The magnetization curve of the spin-½ Heisenberg branched chain

Each cell n ∈ ℤ has spins aₙ, bₙ and cₙ of length ½ (ħ = 1), and

H = H₀ − h Sᶻ_total, with H₀ = Σₙ [aₙ·cₙ + cₙ·aₙ₊₁ + 1.5 aₙ·bₙ].

Bound M, the ground state's Sᶻ per cell, for h ≥ 0.

Bounds on energies, M and h are rounded outwards (lower ones down, upper ones up). Widths come from the printed bounds.

Let e(h) be the ground-state energy per cell. At h = 1.75, the translates of

K = 0.55 a₁·c₁ + 0.45 a₂·c₂ + 0.7 c₁·a₂ + 0.3 c₂·a₃ + 0.35 a₁·b₁ + 1.15 a₂·b₂ − 0.55 aᶻ₁ − 1.05 aᶻ₂ − 0.15 aᶻ₃ − 0.5 bᶻ₁ − 1.25 bᶻ₂ − 1.1 cᶻ₁ − 0.65 cᶻ₂

add up to H. The lowest sectors of K begin at −2.34590 for total Sᶻ = ½ (35 states), −2.34634 for 3/2 (21), −2.314 for 5/2 (7) and −1.75 for 7/2 (1). So e(1.75) ≥ −2.3464.

Below, L ≤ e comes in the same way from clusters of up to ten spins, with the best added operator that cancels between translates. These are separate certificates, which are not printed, and L(1.75) = −2.33954 improves on the bound from K. A matrix-product state with ⟨H₀⟩ ≤ ε and magnetization m (both rounded safely) gives e ≤ U = ε − hm, rounded up. Reversing all spins shows that M ≥ 0 for h > 0. A ground state at h is a trial state at h′, so (h′ − h)M ≤ U(h) − L(h′), and the best h′ on each side gives the last column. A cluster certificate proves M = 1.5 for h > 2.652.

h | ε | m | U | L | proved M
0 | −1.46427 | 0.5 | −1.46427 | −1.46452 | within ±0.51
0.25 | −1.46427 | 0.5 | −1.58927 | −1.58946 | 0.4990 to 0.5002
0.5 | −1.46427 | 0.5 | −1.71427 | −1.71447 | 0.49950 to 0.50022
0.75 | −1.46427 | 0.5 | −1.83927 | −1.83948 | 0.49966 to 0.50027
1 | −1.46427 | 0.5 | −1.96427 | −1.96449 | 0.49975 to 0.50036
1.25 | −1.46427 | 0.5 | −2.08927 | −2.08951 | 0.49981 to 0.50054
1.5 | −1.46427 | 0.5 | −2.21427 | −2.21452 | 0.4998 to 0.5011
1.75 | −1.46427 | 0.5 | −2.33927 | −2.33954 | 0.499 to 0.519
2 | −1.256 | 0.6047 | −2.4654 | −2.469 | 0.50 to 0.82
2.25 | −0.6366 | 0.8989 | −2.6591 | −2.67 | 0.76 to 1.04
2.5 | −0.0767 | 1.1341 | −2.9119 | −2.9189 | 0.96 to 1.36
2.75 | 0.875 | 1.5 | −3.25 | −3.25 | 1.5

The trial energy −1.46427 − 0.5h exceeds L(0) by at most 0.00025 and L(1.75) by at most 0.00027, so 0.5 − 0.00025/h ≤ M ≤ 0.5 + 0.00027/(1.75 − h) in between. For 0.4375 ≤ h ≤ 1.3125, this keeps M within 0.4994 to 0.5007, where 1/2 is 1/3 of saturation. The trial state at h = 0 has, averaged over n, ⟨aᶻₙ⟩ = −0.232, ⟨bᶻₙ⟩ = 0.315, ⟨cᶻₙ⟩ = 0.416, ⟨aₙ·cₙ⟩ = −0.302, ⟨cₙ·aₙ₊₁⟩ = −0.302 and ⟨aₙ·bₙ⟩ = −0.573.

At h = 1, the rows 0 and 1.75 give (−1.46452 + 1.96427)/1 ≤ M ≤ (−1.96427 + 2.33954)/0.75. That interval depends on the cluster (a run of sites in the order a₁, b₁, c₁, a₂, …) as follows.

best of up to three clusters of each length, by the sum of both L | L(0) | L(1.75) | M(1) | width, as a part of saturation | time
c₁…c₂ | −1.492 | −2.511 | 0.47 to 0.73 | 17% | 0.06 s
c₁…a₃ | −1.492 | −2.358 | 0.472 to 0.525 | 3.5% | 0.1 s
a₁…c₂ | −1.48 | −2.352 | 0.484 to 0.517 | 2.2% | 0.2 s
c₁…c₃ | −1.4697 | −2.345 | 0.494 to 0.508 | 0.93% | 0.2 s
c₁…a₄ | −1.466 | −2.3407 | 0.4982 to 0.5020 | 0.25% | 0.6 s
a₁…c₃ | −1.4654 | −2.3404 | 0.4988 to 0.5016 | 0.19% | 2 s
first table (up to 10 spins) | −1.46452 | −2.33954 | 0.49975 to 0.50036 | 0.041% | 12 s

The rounded table can't prove an exactly flat plateau, but it limits how wide one can be. A state of magnetization M has ⟨H₀⟩ ≥ L + hM for every row of the first table. To be a ground state it must lie at or below every trial energy, which is possible only between the fields listed here for chosen values of M.

M | ⟨H₀⟩ ≥ | lowest h | highest h
0 | −1.46452 | 0 | (−1.46427 + 1.46452)/0.5 ≤ 0.01
1/2 | −1.46446 | 0 | (−1.256 + 1.46446)/(0.6047 − 0.5) ≤ 2.00
1 | −0.4189 | (−0.4189 + 0.6366)/(1 − 0.8989) ≥ 2.15 | (−0.0767 + 0.4189)/(1.1341 − 1) ≤ 2.56